Proving Temple's hypothesis for ¹Σg⁺, ³Σu⁺ and ¹Σu⁺ in He₂H³⁺ (line, R = 0.8 bohr)

Two electrons move in the continuum around fixed nuclei: He(1), H and He(2) lie on a line in that order, with spacing R, where R = 0.8. In atomic units Ĥ = h₁ + h₂ + 1/r₁₂, with h = −∇²/2 − 2/r_He(1) − 1/r_H − 2/r_He(2). Energies omit the nuclear repulsion, 2·2/0.8 + 4/1.6 = 7.5. The point group is D∞h, of whose rotations about the z axis only multiples of 45° are used to sort the states. In each of the sectors ¹Σg⁺ (totally symmetric), ³Σu⁺ (transforming like z) and ¹Σu⁺, the levels are E₀ ≤ E₁ ≤ …, with each multiplet counted once. How much repulsion must a bound on E₁ keep for Temple's inequality to bound E₀?

Bounds are rounded outwards (lower ones and ρ down, upper ones up). Gaps and widths come from the printed numbers, and the gaps are rounded up.

For a normalized ψ of K symmetrized correlated Gaussians, λ = ⟨Ĥ⟩ is an upper bound and r = (Ĥ − λ)ψ is the residual. If λ < ρ ≤ E₁, then (Ĥ − E₀)(Ĥ − ρ) ≥ 0, which gives Temple's E₀ ≥ λ − ‖r‖²/(ρ − λ). Even with half its kinetic energy, h is certified to stay above −7.1. So with T the electrons' kinetic energy and any s > 0, Ĥ + c ≥ (T + s)/2 for c = 14.2 + s/2. Dividing the product by Ĥ + c discounts the residual's short wavelengths, and gives the weighted bound E₀ ≥ λ − μ(ρ + c)/(ρ − λ) for a certified μ ≥ 2⟨r|(T + s)⁻¹|r⟩. Both norms are rounded up far enough to cover the rounding of λ.

The states of h below −0.65 are counted by the eigenvalues above 1 of its Birman–Schwinger kernel. Expanding that in 1950 Sturmians, with a bound on the rest, shows that eigenvalue number 30 is at most 0.969, so there are only 29: 5×σg + 4×σu + 4×πu + 2×πg + 2×δg + δu + φu. Gaussian orbitals |i⟩ approximate those, and 2×σg + πg + σu + πu more, marked °, allow for correlation. Bounds on their residuals prove h ≥ Σ eᵢ|i⟩⟨i| − 0.65(1 − P), where P projects on all 36. These are the main ones used below, with their radius about the centre of charge, their mean inverse distance from each kind of centre (which shows where they sit) and their e:

orbital | √⟨r²⟩ | ⟨1/r_He(1)⟩ | ⟨1/r_H⟩ | e
1σg | 0.860 | 1.38 | 1.67 | −5.024
1σu | 1.10 | 1.51 | 1.11 | −3.873
2σg | 1.90 | 0.74 | 0.95 | −1.969
3σg | 1.9 | 0.75 | 0.67 | −1.713
2σu | 2.6 | 0.55 | 0.49 | −1.467
4σg | 3.8 | 0.37 | 0.45 | −1.006
3σu | 3.6 | 0.35 | 0.34 | −0.819
4σu | 4.9 | 0.30 | 0.28 | −0.800
6σg° | 2.4 | 0.82 | 1.69 | −0.489
7σg° | 2.3 | 1.50 | 0.90 | −0.278
5σu° | 2.5 | 1.14 | 0.95 | −0.104

Without repulsion a configuration has its bare energy, the sum of its e. A state with an electron outside P is only known to lie above −5.024 − 0.65 = −5.674, a ceiling on every bound from these orbitals. Bazley's projection restores part of the repulsion: by Cauchy–Schwarz, 1/r₁₂ is at least the operator that is (Q r₁₂ Q)⁻¹ on a set Q of configurations and 0 elsewhere, so that replacement lowers every level. A bound is set either by an eigenvalue of the matrix inside Q or by something left outside. Q starts from the lowest two configurations. Each later step adds the lowest one outside if that holds the bound down, and otherwise the one that gains most at that step. The first few give a certificate: with their bare energies D on a diagonal and a rounded matrix M ≥ Q r₁₂ Q, completing squares in D + M⁻¹ − x leaves as many negative ones as there are eigenvalues below x. That is done with the exact M⁻¹ and shown rounded, without terms under 0.0005, and rounding M and x can leave it a little below the table's row for the same configurations. The conclusions use each table's last row, and not these short certificates. Each table also shows how far below λ the two bounds on E₀ fall with that ρ, rounded up.

¹Σg⁺ has 7·8/2 (σg⊗σg) + 5·6/2 (σu⊗σu) + 5·6/2 (πu⊗πu) + 3·4/2 (πg⊗πg) + 2·3/2 (δg⊗δg) + 1·2/2 (δu⊗δu) + 1·2/2 (φu⊗φu) = 69 configurations. With K = 256 (81 s), λ = −8.96004932, ‖r‖² = 0.0698, s = 2, c = 15.2 and μ = 7.54×10⁻⁷.

added to Q | its bare energy | ρ set by | ρ | ρ − λ | Temple gap | weighted gap
nothing |  | (1σu)² | −7.746 | 1.21404932 | 0.0575 | 0.00000463
(1σg)² | −5.024 − 5.024 = −10.048 | (1σu)² | −7.746 | 1.21404932 | 0.0575 | 0.00000463
(1σu)² | −3.873 − 3.873 = −7.746 | 1σg 2σg | −6.993 | 1.96704932 | 0.0355 | 0.00000315
1σg 2σg | −5.024 − 1.969 = −6.993 | Q's matrix | −6.954 | 2.00604932 | 0.0348 | 0.00000310
1σu 2σu | −3.873 − 1.467 = −5.340 | Q's matrix | −6.936 | 2.02404932 | 0.0345 | 0.00000308
1σu 5σu° | −3.873 − 0.104 = −3.977 | Q's matrix | −6.922 | 2.03804932 | 0.0343 | 0.00000307
1σu 4σu | −3.873 − 0.800 = −4.673 | Q's matrix | −6.910 | 2.05004932 | 0.0341 | 0.00000305
all 69 |  | Q's matrix | −6.840 | 2.12004932 | 0.0330 | 0.00000298

Dropping the repulsion already gives ρ > λ. For the first three, with x = −6.956:

rows of M | rows of M⁻¹, to four decimals | diagonal of D + M⁻¹ − x
1.106  −0.311  0.286 | 0.9908  0.1966  −0.1213 | −2.1012
−0.311  1.386  −0.294 | 0.1966  0.7855  0.0940 | −0.0045
0.286  −0.294  1.859 | −0.1213  0.0940  0.5715 | 0.5345

The quadratic form is about −2.101(v₁ − 0.094v₂ + 0.058v₃)² + 0.541(v₃ + 0.153v₂)² + 0.0013v₂². Outside Q nothing is below 1σg 3σg at −6.737, so E₁ ≥ −6.956, against the table's −6.954.

³Σu⁺ has 7·5 (σg⊗σu) + 5·3 (πu⊗πg) + 2·1 (δg⊗δu) = 52 configurations. With K = 256 (79 s), λ = −8.19542305, ‖r‖² = 0.0724, s = 5, c = 16.7 and μ = 6.46×10⁻⁷.

added to Q | its bare energy | ρ set by | ρ | ρ − λ | Temple gap | weighted gap
nothing |  | 1σg 2σu | −6.491 | 1.70442305 | 0.0425 | 0.00000387
1σg 1σu | −5.024 − 3.873 = −8.897 | 1σg 2σu | −6.491 | 1.70442305 | 0.0425 | 0.00000387
1σg 2σu | −5.024 − 1.467 = −6.491 | Q's matrix | −6.104 | 2.09142305 | 0.0347 | 0.00000328
1σg 4σu | −5.024 − 0.800 = −5.824 | Q's matrix | −6.096 | 2.09942305 | 0.0345 | 0.00000327
1σg 5σu° | −5.024 − 0.104 = −5.128 | Q's matrix | −6.084 | 2.11142305 | 0.0343 | 0.00000325
1σu 4σg | −3.873 − 1.006 = −4.879 | Q's matrix | −6.082 | 2.11342305 | 0.0343 | 0.00000325
1σu 6σg° | −3.873 − 0.489 = −4.362 | Q's matrix | −6.079 | 2.11642305 | 0.0343 | 0.00000325
all 52 |  | Q's matrix | −6.071 | 2.12442305 | 0.0341 | 0.00000324

Dropping the repulsion already gives ρ > λ. For the first three, with x = −6.096:

rows of M | rows of M⁻¹, to four decimals | diagonal of D + M⁻¹ − x
1.579  −0.202  −0.086 | 0.6413  0.0544  0.0194 | −2.1597
−0.202  2.612  −0.648 | 0.0544  0.4012  0.0568 | 0.0062
−0.086  −0.648  4.658 | 0.0194  0.0568  0.2229 | 0.4949

The quadratic form is about −2.160(v₁ − 0.025v₂ − 0.009v₃)² + 0.495(v₃ + 0.116v₂)² + 0.0009v₂². Outside Q nothing is below 1σg 3σu at −5.843, so E₁ ≥ −6.096.

¹Σu⁺ has 7·5 (σg⊗σu) + 5·3 (πu⊗πg) + 2·1 (δg⊗δu) = 52 configurations. With K = 256 (76 s), λ = −7.61647727, ‖r‖² = 0.0782, s = 5, c = 16.7 and μ = 1.12×10⁻⁶.

added to Q | its bare energy | ρ set by | ρ | ρ − λ | Temple gap | weighted gap
nothing |  | 1σg 2σu | −6.491 | 1.12547727 | 0.0695 | 0.00001016
1σg 1σu | −5.024 − 3.873 = −8.897 | 1σg 2σu | −6.491 | 1.12547727 | 0.0695 | 0.00001016
1σg 2σu | −5.024 − 1.467 = −6.491 | Q's matrix | −6.091 | 1.52547727 | 0.0513 | 0.00000779
1σg 5σu° | −5.024 − 0.104 = −5.128 | Q's matrix | −6.079 | 1.53747727 | 0.0509 | 0.00000774
1σg 4σu | −5.024 − 0.800 = −5.824 | Q's matrix | −6.064 | 1.55247727 | 0.0504 | 0.00000768
1σu 2σg | −3.873 − 1.969 = −5.842 | Q's matrix | −6.060 | 1.55647727 | 0.0503 | 0.00000766
1σu 7σg° | −3.873 − 0.278 = −4.151 | Q's matrix | −6.057 | 1.55947727 | 0.0502 | 0.00000765
all 52 |  | Q's matrix | −6.045 | 1.57147727 | 0.0498 | 0.00000760

Dropping the repulsion already gives ρ > λ. For the first three, with x = −6.08:

rows of M | rows of M⁻¹, to four decimals | diagonal of D + M⁻¹ − x
0.958  −0.249  −0.175 | 1.0969  0.1227  0.1160 | −1.7201
−0.249  2.600  −0.395 | 0.1227  0.4098  0.0884 | −0.0012
−0.175  −0.395  2.073 | 0.1160  0.0884  0.5090 | 1.4610

The quadratic form is about −1.720(v₁ − 0.071v₂ − 0.067v₃)² + 1.469(v₃ + 0.066v₂)² + 0.0012v₂². Outside Q nothing is below 1σg 3σu at −5.843, so E₁ ≥ −6.08, against the table's −6.079.

Below, E₀ is enclosed by λ and the smallest gap. Separate Ritz calculations bound E₁ from above. The width of E₀'s enclosure is given relative to the ionization energy (the ion's ground energy, from a separate trial function, less this level's upper bound: −5.023 + 8.960 = 3.937 for ¹Σg⁺, −5.023 + 8.195 = 3.172 for ³Σu⁺, −5.023 + 7.616 = 2.593 for ¹Σu⁺).

sector | leading configurations of E₀ → E₁ (uncertified) | E₀ | width | E₁ | E₁ − E₀
¹Σg⁺ | (1σg)² (96%) → (1σu)² (88%) | [−8.96005230, −8.96004932] | 0.000076% | [−6.84, −6.780] | [2.120, 2.181]
³Σu⁺ | 1σg 1σu (over 99%) → 1σg 2σu (96%) | [−8.19542629, −8.19542305] | 0.00010% | [−6.071, −6.061] | [2.124, 2.135]
¹Σu⁺ | 1σg 1σu (96%) → 1σg 2σu (91%) | [−7.61648487, −7.61647727] | 0.00029% | [−6.045, −6.021] | [1.571, 1.596]

The second Ritz value of ψ's Gaussians, −6.042 in ³Σu⁺ and −6.013 in ¹Σu⁺, is above E₁ and would be a false ρ. The lowest triplet is ³Σu⁺, as the same methods give ³Πu ≥ −6.675, ³Σg⁺ ≥ −6.440, ³Πg ≥ −5.976 and at least −5.859 in every other sector.